9 + 12 unequal charges on the sphere S² with the Gaussian core exp(−3r²)

21 classical particles lie on the unit sphere in ℝ³: 9 of kind A with charge q = 1 and 12 of kind B with charge q = 10. A pair at chord distance r has the energy qq′ times exp(−3r²). Enclose the lowest total energy E₀.

Bounds are rounded outwards (lower ones down, upper ones up). Unless stated otherwise, gaps come from the printed bounds.

With t = x·y = 1 − r²/2, two unit charges have f(t) = exp(6t − 6). The zonal polynomials of S² are P₁ = t, P₂ = (3t² − 1)/2, P₃ = (5t³ − 3t)/2, P₄ = (35t⁴ − 30t² + 3)/8, … By the addition theorem, Σ_ij z_i z_j P_k(t_ij) ≥ 0 for any weights z.

First take z = q. Then any h = Σ c_k P_k ≤ f with c₁, c₂, … ≥ 0 gives E₀ ≥ [16641c₀ − 1209h(1)]/2, as Σq = 129 and Σq² = 1209. That is the Delsarte–Yudin problem for M = 5547/403 ≈ 13.764 equal particles. If their low multipoles vanished, a particle's partners would have Σ t^j = M⟨t^j⟩ − 1, with the uniform average ⟨t^j⟩, that is −1, 3.5881, −1, 1.7529, −1, 0.9663, … The best h of degree m touches f at the nodes t of their Gauss or Radau rule, with weights w, and proves 604.5 Σ w f. The table uses the unrounded t and w.
m | t (w) | f(t) | lower bound
1 | −0.078 (12.76) | 0.001549 | 11
2 | −1 (3.12), 0.220 (9.64) | 6.144×10⁻⁶, 0.009279 | 54
3 | −0.627 (6.09), 0.423 (6.67) | 5.748×10⁻⁵, 0.03127 | 126.4
4 | −1 (1.26), −0.404 (6.04), 0.495 (5.46) | 6.144×10⁻⁶, 0.0002194, 0.04830 | 160.3
5 | −0.864 (2.44), −0.282 (5.28), 0.516 (5.04) | 1.390×10⁻⁵, 0.0004558, 0.05496 | 168.8

A single h touches f at the same t for all pairs, whatever their charges. Instead give pairs of the kinds a and b their own h_ab = c_ab + Σ G_k[a, b] P_k ≤ f. If the matrices G_k are positive semidefinite, each multipole term T_k = ½ Σ_ij q_i q_j G_k[a_i, a_j] P_k(t_ij) is nonnegative, and E is a constant plus Σ_pairs qq′(f − h_ab) + Σ T_k. A certificate of degree 4, checked in interval arithmetic, is
h_AA = 0.04038 + 0.2094 P₁ + 0.2355 P₂ + 0.2003 P₃ + 0.1336 P₄
h_AB = 0.05685 + 0.1547 P₁ + 0.1659 P₂ + 0.1218 P₃ + 0.0537 P₄
h_BB = 0.0465 + 0.1143 P₁ + 0.1169 P₂ + 0.0741 P₃ + 0.025 P₄
The G_k pass an exact positivity test, with determinants 2.3×10⁻⁶, 7.1×10⁻⁶, 7.0×10⁻⁶, 0.00046. The constant is qq′c_ab for each pair, less ½q² Σ_k G_k[a, a] for each particle:
E₀ ≥ 36 × 0.04038 + 1080 × 0.05685 + 6600 × 0.0465 − 4.5 × 0.7788 − 600 × 0.3303 = 168.06708.

Semidefinite programs give the best certificates. The middle columns are the dual optimum's nearest shell with at least 0.05 partners, as t (partners), and are uncertified.
degree | A around A | A around B | B around B | lower bound | seconds
1 | 0.053 (8) | −0.018 (9) | −0.089 (11) | 12 | 0.05
2 | 0.409 (7.2) | 0.305 (6.62) | 0.204 (8.35) | 55 | 0.07
4 | 0.805 (7.4) | 0.614 (3.07) | 0.467 (4.93) | 168.4 | 0.1
6 | 0.916 (7.17) | 0.606 (2.72) | 0.487 (4.63) | 179.67 | 0.2
8 | 1 (2.77) | 0.623 (2.56) | 0.488 (4.61) | 180.82 | 0.4
13 | 1 (2.59) | 0.625 (2.44) | 0.491 (4.56) | 181.40 | 0.4
22 | 1 (2.6) | 0.626 (2.44) | 0.491 (4.55) | 181.40 | 0.7

The best of 800 numerical descents has its nearest pairs in these ranges (up to four in a row).
pairs | t (partners) | energy of all such pairs
A around A | 1 (1.56), 0.85 to 0.84 (2), 0.78 (2), 0.41 to 0.39 (2) | 13.09
A around B | 0.77 to 0.66 (2.25), 0.22 to 0.19 (0.75), 0.1 to −0.03 (1.5), −0.21 to −0.31 (2.25) | 44.76
B around B | 0.55 to 0.4 (4.5), 0.17 (0.17), 0.09 to 0.04 (0.33), −0.28 to −0.61 (4.5) | 126.48
So 181.40 ≤ E₀ ≤ 184.33. Relative to the upper bound, the gap is 8.4% with a single h of degree 5, and with matrices 93% at degree 1, 70% at 2, 8.6% at 4, 2.5% at 6, 1.9% at 8, 1.6% at 13 and 1.6% at 22.

From unrounded values, the last gap comes from f − h on BB pairs (30%), f − h on AB pairs (26%), f − h on AA pairs (13%), T₅ (7%) and other terms, each no larger (24% in all). In the degree-22 certificate, the top eigenvectors of G₁, G₂, …, times the charges, weight a B 7.8, 7.52, 6.77, 5.87, 3.9 times as much as an A, against the charge ratio 10.